The one-dimensional exponential model of H₄²⁺

Two electrons on a continuous line repel by w(r) = exp(−r/2), in atomic units. Fixed nuclei of charges 1, 1, 1 and 1 at x = −2.25, −0.75, 0.75 and 2.25 attract each with v(x) = −exp(−|x + 2.25|/2) − exp(−|x + 0.75|/2) − exp(−|x − 0.75|/2) − exp(−|x − 2.25|/2). E is the lowest triplet, and E′ the second triplet. Nuclear repulsion is not included.

Bounds, including those on v, orbital energies and Onsager's cost, are rounded outwards (lower ones down, upper ones up). Gaps come from the printed numbers.

Cutting the line at ±10 with Neumann conditions can only lower E, and v ≥ −0.038 outside. With one or two electrons out there, their repulsion dropped and the rest bounded as below, the energy is at least −1.888 − 0.038 = −1.926 or −2 × 0.038 = −0.076. So a lower bound for |x| < 10 holds on the whole line, up to −1.926.

At the nuclei, v(0.75) = −exp(−1.5) − exp(−0.75) − 1 − exp(−0.75) = −2.168 and v(2.25) = −exp(−2.25) − exp(−1.5) − exp(−0.75) − 1 = −1.801. Inside the cuts, orbitals 1 to 5 have energies of at least −1.888, −1.480, −1.056, −0.658, −0.352. Dropping w gives E ≥ −1.888 − 1.480 = −3.368.

Onsager: w is positive definite, so the two electrons with countercharges 0.4, 0.5, 0.5 and 0.4 at −2.25, −0.75, 0.75 and 2.25 have energy ≥ 0, self-terms included. In place of their repulsion, v becomes −0.6 exp(−|x + 2.25|/2) − 0.5 exp(−|x + 0.75|/2) − 0.5 exp(−|x − 0.75|/2) − 0.6 exp(−|x − 2.25|/2), at a cost of ½(2 + 0.4² + 0.5² + 0.5² + 0.4²)w(0) + 0.65w(1.5) + 0.4w(3) + 0.16w(4.5) ≤ 1.824. The new levels inside the cuts give E ≥ −0.978 − 0.696 − 1.824 = −3.498, worse than dropping w.

A preliminary trial state gives E ≤ −3.06. Bazley's inequality w ≥ P[P(w + c)⁻¹P]⁻¹P − c holds for any projection P and shift c > 0. If P keeps the orbital products with energy under the cutoff −3.06 + c, all others stay at or above −3.06, and a finite matrix gives the bound. For the orbitals (1,2) alone, ⟨w⟩ ≈ 0.461 − 0.134 ≈ 0.327 would become 1/1.2506 − 0.5 ≈ 0.300 at c = 0.5. The cutoff −2.56 keeps (1,2) and (1,3), where 1/(w + 0.5) ≈ [[1.251, 0], [0, 1.250]]. From unrounded entries and orbital energies, H becomes [[−3.068, 0], [0, −2.644]], which gives −3.068. The best trial state's main configurations in the first eight orbitals have these uncertified weights.
orbitals | energy | in that matrix's lowest state | in the best trial state
(1,2) | −1.888 − 1.480 = −3.368 | 1.0000 | 0.9711
(2,3) | −1.480 − 1.056 = −2.536 | left out | 0.0211
(1,4) | −1.888 − 0.658 = −2.546 | left out | 0.0069
(3,4) | −1.056 − 0.658 = −1.714 | left out | 0.0004
(2,5) | −1.480 − 0.352 = −1.832 | left out | 0.0002
all others | – | under 0.0005 | 0.0003

Rayleigh–Ritz with walls at ±10 gives upper bounds, and gaps are relative to w's effect, 0.303.
c | cutoff | Neumann states | lower | upper | gap | time
0.5 | −2.56 | 2 | −3.068 | −3.039 | 9.6% | 20 ms
1 | −2.06 | 7 | −3.0655 | −3.0631 | 0.79% | 20 ms
2 | −1.06 | 23 | −3.06488 | −3.06450 | 0.13% | 20 ms
5 | 1.94 | 114 | −3.064781 | −3.064756 | 0.0083% | 40 ms
10 | 6.94 | 275 | −3.0647746 | −3.0647709 | 0.0012% | 80 ms
So −3.0647746 ≤ E ≤ −3.0647709. The trial state has ⟨w⟩ ≈ 0.278 and largest natural occupations 0.999, 0.999, 0.001, 0.001, with 0.47, 0.53, 0.53 and 0.47 electrons nearest to x = −2.25, −0.75, 0.75 and 2.25.

The same method encloses the other state.
state | bound without w (inside the cuts) | main orbitals and weight | lower | upper | minus E
second triplet | −2.944 | (1,3), 97% | −2.6423696 | −2.6423652 | [0.4224013, 0.4224094]

Moving the four nuclei gives:
spacings | nuclear repulsion | that plus E | E′ − E
0.5, 0.5, 0.5 | 3w(0.5) + 2w(1) + w(1.5) = 4.0218 | [0.17073, 0.17074] | [0.58770, 0.58772]
1, 1, 1 | 3w(1) + 2w(2) + w(3) = 2.7785 | [−0.70231, −0.70230] | [0.54690, 0.54692]
1.5, 1.5, 1.5 | 3w(1.5) + 2w(3) + w(4.5) = 1.968759203 | [−1.0960154, −1.0960116] | [0.4224013, 0.4224094]
2, 2, 2 | 3w(2) + 2w(4) + w(6) = 1.4241 | [−1.26738, −1.26737] | [0.31458, 0.31460]
3, 3, 3 | 3w(3) + 2w(6) + w(9) = 0.7801 | [−1.34631, −1.34630] | [0.17884, 0.17886]
The total falls at each step outwards.